The best order of 5 unequal ions in a linear harmonic trap

5 classical particles move on the x axis: 2 of kind A (charge q = 2, trap energy x²), 1 of kind B (charge q = 3, trap energy 1.5x²), 1 of kind C (charge q = 4, trap energy 2x²) and 1 of kind D (charge q = 6, trap energy 3x²). A pair at distance r adds qq′/r. Find the order in the ground state, and enclose its energy E₀.

Bounds, including the cost of other orders, are rounded outwards (lower ones down, upper ones up), and the closest rival's energy down and its slack up. Percentages come from the printed bounds.

Clusters first. Write each trap energy as kx²/2. The k total 17, so Lagrange's identity bounds the trap energy below by Σ_pairs kk′r²/34, and each pair can be minimized alone.
pair | number | energy | best r | minimum
AA | 1 | (2/17)r² + 4/r | 2.571 | 2.3335
AB | 2 | (3/17)r² + 6/r | 2.571 | 3.5002
AC | 2 | (4/17)r² + 8/r | 2.571 | 4.6669
AD | 2 | (6/17)r² + 12/r | 2.571 | 7.0004
BC | 1 | (6/17)r² + 12/r | 2.571 | 7.0004
BD | 1 | (9/17)r² + 18/r | 2.571 | 10.5006
CD | 1 | (12/17)r² + 24/r | 2.571 | 14.0008
So E₀ ≥ 64.17. The sum of a triple's three such pair energies has the minimum (certified as below) ABA 10.290 (×1), ACA 12.721 (×1), ADA 17.510 (×1), ACB 16.638 (×2), ADB 22.669 (×2), ADC 27.784 (×2), BDC 34.511 (×1). Each pair lies in 3 triples, and dividing the total by 3 gives E₀ ≥ 69.73. The 5 clusters of 4, divided by 3, give 74.59.

In a fixed order each pair energy is convex in x′ − x, so it lies above its tangent at trial positions, a constant force qq′/r². The particles then decouple. With G the net force on one from the others, minimizing kx²/2 − Gx gives E ≥ E_trial − Σ (kx − G)²/(2k) for that whole order. Take ABDCA at −2.95, −1.7, −0.15, 1.52, 2.91. For each later particle, a row gives the distance, the pair energy and the force on that particle.
A₁ | 1.25, 4.8, 3.84 | 2.8, 4.2857, 1.531 | 4.47, 1.7897, 0.4 | 5.86, 0.6826, 0.116
B₂ | 1.55, 11.6129, 7.492 | 3.22, 3.7267, 1.157 | 4.61, 1.3015, 0.282
D₃ | 1.67, 14.3713, 8.606 | 3.06, 3.9216, 1.282
C₄ | 1.39, 5.7554, 4.141
particle | G | kx | slack
A₁ | −5.887 | −5.9 | 4.2×10⁻⁵
B₂ | −5.091 | −5.1 | 1.4×10⁻⁵
D₃ | −0.865 | −0.9 | 0.00010
C₄ | 6.022 | 6.08 | 0.00042
A₅ | 5.821 | 5.82 | 2.5×10⁻⁷
The rows' pair energies sum to 11.558 + 16.6411 + 18.2929 + 5.7554, and the trap adds 26.1939. The minimum for ABDCA is therefore in [78.4407, 78.4413].

trial for ABDCA | lower | upper | gap/E₀
equal spacing 1.5 from −3.1, matched to the equilibrium | 75.6 | 79.0 | 4.3%
equilibrium rounded to 0.1 | 78.05 | 78.50 | 0.57%
equilibrium rounded to 0.01 | 78.44070 | 78.44127 | 0.00073%
equilibrium rounded to 0.001 | 78.441132 | 78.441163 | 4.0×10⁻⁵%
Measured from the final upper bound, the cluster bounds leave 18%, 11% and 4.9%.

The closest rival, AADCB, taken at −2.98, −1.89, −0.47, 1.17, 2.64, has the unbalanced forces 0.034, 0.049, −0.108, 0.009, −0.023, so it can't go below its energy less its slack, 78.728 − 0.002 = 78.726. Certifying all 30 orders (up to reflection) at their equilibria, in interval arithmetic, took 0.05 s. The table has the lowest 14 and the highest two.
rank | order | spacings | E, at least
1 | ABDCA | 1.25, 1.55, 1.67, 1.39 | 78.441158
2 | AADCB | 1.09, 1.41, 1.64, 1.47 | 78.727
3 | ABCDA | 1.23, 1.32, 1.63, 1.63 | 78.789
4 | ACDAB | 1.39, 1.66, 1.37, 1.17 | 78.798
5 | AACDB | 1.07, 1.20, 1.62, 1.71 | 78.912
6 | ACBDA | 1.37, 1.30, 1.49, 1.63 | 78.940
7 | AADBC | 1.09, 1.41, 1.50, 1.40 | 79.143
8 | ACADB | 1.37, 1.15, 1.32, 1.70 | 79.169
9 | ABDAC | 1.25, 1.54, 1.35, 1.24 | 79.170
10 | ADCAB | 1.63, 1.62, 1.16, 1.15 | 79.186
11 | AABDC | 1.06, 1.07, 1.48, 1.78 | 79.309
12 | ADACB | 1.62, 1.33, 1.14, 1.45 | 79.342
13 | ABADC | 1.22, 1.05, 1.32, 1.78 | 79.429
14 | BADAC | 1.17, 1.37, 1.35, 1.24 | 79.53
29 | CAABD | 1.19, 0.86, 0.97, 1.51 | 81.54
30 | CBAAD | 1.36, 0.98, 0.85, 1.34 | 81.58
The first equilibrium's energy is at most 78.441159. So 78.441158 ≤ E₀ ≤ 78.441159, and the ground state is ABDCA. Any inequivalent order costs at least 0.28 more, about 0.36% of E₀.